Two-dimensional He⁺ in a strip of width 0.8 and in an electric field of 150: a moment bootstrap for the energy, and which identities to add

An electron moves in the xz plane at distance r from a nucleus of charge 2 fixed at the origin. An electric field of 150 is parallel to z. A hard wall confines it to −0.4 ≤ z ≤ 0.4. E is the ground-state energy. In atomic units
  H = −∇²/2 + V, with V = 150z − 2/r.
A large variational calculation gives E ≈ −16.5289 (computed). The task is to prove a lower bound without a basis set.

The configurations are |z| ≤ r with −0.4 ≤ z ≤ 0.4. The lowest state is unique and has no nodes, so it is a function of r and z. With Δ = ∇²,
  |∇r|² = 1, |∇z|² = 1, ∇r·∇z = z/r, Δr = 1/r, Δz = 0.

Let ψ be the lowest state, ⟨X⟩ the mean of X with weight |ψ|², and g = ∇ ln ψ. For any function f, ⟨f(H − E)⟩ = 0, which after integrating by parts reads
  ⟨f|g|²/2 + f(V − E) − Δf/4⟩ = 0.
For any vector field Y, integrating by parts gives
  ⟨Y·g + div Y/2⟩ = 0,
where div(h∇v) = ∇h·∇v + hΔv. Here Y and ∇f must stay bounded near the charges, have no jumps, and grow at most like a power, so that no boundary term is left. The bootstrap keeps a few of these identities, forgets that they come from a wave function, and allows any probability distribution of the configuration and of g that satisfies them. The bound is the lowest energy of any allowed distribution. An identity that this distribution already satisfies can't improve it alone. One that it violates may not either, if other distributions tie with it. To prove a bound, add the identities with multipliers, so that f and Y become sums. Completing the square in g gives
  ⟨f(V − E) − Δf/4 + div Y/2 − |Y|²/(2f)⟩ ≤ 0, provided that f ≥ 0.
So if the function in these brackets is nowhere negative with E₀ in place of E, then (E − E₀)⟨f⟩ ≥ 0, and E ≥ E₀. “Proved” means that this was verified rigorously for all configurations by Bernstein subdivision. Proved bounds are rounded down, and the gaps and their percentages come from the bounds and E as printed. Limits are for ε → 0⁺, and a vanishing probability can still add to a mean that is large there. The distributions are rounded, so they meet even the kept identities only to within about 3% of their terms.

Each round scans a list of 28 simple identities for single additions, taking each f with its matching Y. It also looks for groups, by adding all the identities up to some degree and, if they gain, dropping the least useful in turn. It sets aside additions that gain too little, are numerically doubtful, or would bring more than 6 new identities or 17 in all. Of the rest it keeps the one with the largest estimate of ln(old gap/new gap)/(n + 1), even if another has a better bound. Here n is the number of identities added, and the gap is to the computed E. Any other additions shown are picked afterwards, and only if their bounds are worse and don't nearly tie. The tests on the distributions also come afterwards, and play no part in the choice.

Start with (1) and (2):
  (1) f = 1: ⟨|g|²⟩/2 + 150⟨z⟩ − 2⟨1/r⟩ − E = 0.
  (2) Y = ∇r: ⟨∇r·g⟩ + ⟨1/r⟩/2 = 0.
With f = 1 and Y = 4∇r, E ≥ −68 is proved, which leaves a gap of 51 to the computed E.
The allowed distribution with the lowest energy is about this one (computed), which no wave function has:
  probability 1 at r = 0.4, z = −0.4 (at the wall, along −z), with g = −4∇r
  probability 5.5ε at r = ε, z = 0 (at the origin, at 90° to +z), with g = −4∇r

Round 1. Some of the candidate identities, tested on this distribution with E = −68:
  (3) Y = ∇z: ⟨∇z·g⟩ = 0.
    Here the left side is 4.00.
  (4) f = z: ⟨z|g|²⟩/2 + 150⟨z²⟩ − 2⟨z/r⟩ − E⟨z⟩ = 0.
    Here the left side is −3.2 + 24.0 + 2.0 − 27.2 ≈ −4.4.
  (5) Y = z∇r: ⟨z∇r·g⟩ + ⟨z/r⟩ = 0.
    Here the left side is 1.60 − 1.00 ≈ 0.60.
  (6) Y = z∇z: ⟨z∇z·g⟩ + 1/2 = 0.
    Here the left side is −1.60 + 0.50 ≈ −1.10.
  (7) Y = z²∇r: ⟨z²∇r·g⟩ + 3⟨z²/r⟩/2 = 0.
    Here the left side is −0.640 + 0.600 ≈ −0.040.
  (8) f = r: ⟨r|g|²⟩/2 − ⟨1/r⟩/4 − 2 + 150⟨rz⟩ − E⟨r⟩ = 0.
    Here the left side is 3.2 − 2.0 − 2.0 − 24.0 + 27.2 ≈ 2.4.
  (9) Y = r∇r: ⟨r∇r·g⟩ + 1 = 0.
    Here the left side is −1.60 + 1.00 ≈ −0.60.
Adding identities to those kept so far would give (computed):
  (3): no gain (meaning under about 1% of what is left to gain)
  (3), (4), (5) and (6): E ≥ −36
  (7): no gain
  (8) and (9): E ≥ −65
Keep (3), (4), (5) and (6). Leaving one of them out would give, for example (computed):
  (3), (4) and (6) alone: E ≥ −60
  (3), (4) and (5) alone: E ≥ −63
With f = 1 + 2.4z and Y = (4.07 + 10.6z)∇r + (6.25 + 17z)∇z, E ≥ −36.1 is proved, which leaves a gap of 20.

Round 2. Some of the candidate identities:
  (10) Y = z²∇z: ⟨z²∇z·g⟩ + ⟨z⟩ = 0.
  (11) f = r²: ⟨r²|g|²⟩/2 − 1 − 2⟨r⟩ + 150⟨r²z⟩ − E⟨r²⟩ = 0.
  (12) Y = r²∇r: ⟨r²∇r·g⟩ + 3⟨r⟩/2 = 0.
Adding identities to those kept so far would give (computed):
  (10): E ≥ −33.7
  (11) and (12): no gain
  (7): E ≥ −31.2
Keep (7). With f = 1 + 2.21z and Y = (4.09 + 18z + 23z²)∇r + (6.24 + 17z)∇z, E ≥ −31.6 is proved, which leaves a gap of 15.

Round 3. Some of the candidate identities:
  (13) f = z²: ⟨z²|g|²⟩/2 − 1/2 − 2⟨z²/r⟩ + 150⟨z³⟩ − E⟨z²⟩ = 0.
  (14) Y = z³∇r: ⟨z³∇r·g⟩ + 2⟨z³/r⟩ = 0.
  (15) f = z³: ⟨z³|g|²⟩/2 − 3⟨z⟩/2 − 2⟨z³/r⟩ + 150⟨z⁴⟩ − E⟨z³⟩ = 0.
Adding identities to those kept so far would give (computed):
  (8) and (9): no gain
  (11) and (12): no gain
  (13): no gain
  (13), (14) and (15): E ≥ −23.7
Keep (13), (14) and (15). Leaving one of them out would give, for example (computed):
  (13) and (14) alone: E ≥ −31.0
  (14) and (15) alone: E ≥ −29.6
  (13) and (15) alone: E ≥ −25.4
With f = 1 + 2.33z + 12z² + 30z³ and Y = (4.15 + 29z + 110z² + 150z³)∇r + (5.9 + 16.5z)∇z, E ≥ −23.9 is proved, which leaves a gap of 7.4.
One more round was tried, but did not end in a better proved bound.

With 10 identities, the gap is 14% of the first one.